Bosons with frustrated hopping on the checkerboard lattice at filling 2/3

Each site of the infinite checkerboard lattice (a square lattice with both diagonals in every second square) holds any number of bosons, n = b†b. A site has 4 square bonds and 2 diagonal bonds.
H = Σ_square K_ij + 2 Σ_diagonal K_ij + Σ u_i, with K_ij = b_i†b_j + h.c. and u = 5n(n − 1).
Bound e, the lowest energy per site at mean density ⟨n⟩ = 2/3.

Bounds and percentage ranges are rounded outwards (lower ends down, upper ends up). Gaps and other percentages come from the printed numbers.

Anderson's bound writes H as a sum of overlapping cluster Hamiltonians h, each at least its lowest level. A chemical potential handles the density: replacing u by v = u + 3.76n shifts e by 188/75. Each h conserves N = Σ n, so small N can be diagonalized (levels at or near the minimum are rounded down, to certified floors). For the tail of large N, h is bounded by a sum of one-site floors, since ±K_ij ≤ n_i + n_j.
A square bond has h = K₁₂ + (1/8)(v₁ + v₂). On |0, 2⟩, |1, 1⟩, |2, 0⟩ it is [2.19, √2, 0; √2, 0.94, √2; 0, √2, 2.19]. For N = 0…2 the lowest levels are 0, −0.5301, −0.5304. For whole n the floor is 0.625n² − 1.155n ≥ 0.7n − 1.23 on each end, so h ≥ 0.7N − 2.46, which is at least −0.36 from N = 3 on.
A diagonal bond has 2 times the h of a square bond.
So e ≥ −188/75 + 2 × (−0.5304) − 1.0608 ≥ −4.629.

Trial states bound e from above. The best Gutzwiller product of one-site states that was found has probabilities P(0), P(1), … ≈ 0.389, 0.556, 0.054, 0.001, <0.001, … with |⟨b⟩| = 0.72; its phases are optimized over a 4-site cell. From its unrounded amplitudes, on-site energy 0.5721 and hopping −2.0928 give e ≤ −1.520. Products of clusters of 2 sites, holding 1/2 of the diagonal bonds, give −1.603. Those of 3 sites, holding 2/3 of the diagonal bonds, give −1.645. Those of 4 sites, holding 1/2 of the square bonds and 1/2 of the diagonal bonds, give −1.618.

In the table, a cluster's bonds first have equal weights within a class, each with its share of its ends. Then each u, n and bond gets its own weight. The chemical potential is optimized for every entry. Sectors up to the listed N (lower for a row's smaller clusters) are certified one by one. A 4-clique is four mutually bonded sites. Gaps from the reweighted bounds to −1.645 are relative to T = 2.13, the size of the hopping energy in the cluster product.
clusters | sites | N ≤ | states in the largest sector | e ≥ (equal) | e ≥ (reweighted) | gap | seconds
bonds | 2, 2 | 24 | 25 | −4.628 | −4.628 | 140% | 0.3
pairs of adjacent bonds of one class | 3, 3 | 5 | 21 | −4.497 | −4.486 | 133% | 0.1
triangles | 3 | 10 | 66 | −2.470 | −2.335 | 32% | 0.3
4-rings + diagonal bonds | 4, 2 | 7 | 120 | −4.472 | −4.438 | 131% | 0.2
4-cliques | 4 | 10 | 286 | −2.093 | −2.093 | 21% | 0.7

At the optimum the 4-site cluster has N = 2 and 3 with weights 0.33 and 0.67, and P(n) ≈ 0.370, 0.593, 0.037, <0.001, …, against 0.381, 0.571, 0.047, 0.001, <0.001, … in the cluster product. Thus −2.093 ≤ e ≤ −1.645, and the Gutzwiller bound is too high by 5.8% to 27% of T.

With the hopping scaled by s, using reweighted 4-cliques:
s | e ≥ | Gutzwiller e ≤ | its largest |⟨b⟩|
1/4 | −0.411 | −0.256 | 0.54
1/2 | −0.922 | −0.595 | 0.62
3/4 | −1.490 | −1.023 | 0.68
5/4 | −2.717 | −2.063 | 0.75
3/2 | −3.352 | −2.634 | 0.76
2 | −4.643 | −3.830 | 0.78
As e is concave in s, the true hopping energy at s = 1 is at least (−4.643 + 1.645)/1 = −2.998 and at most (−1.645 + 0.411)/0.75 < −1.645.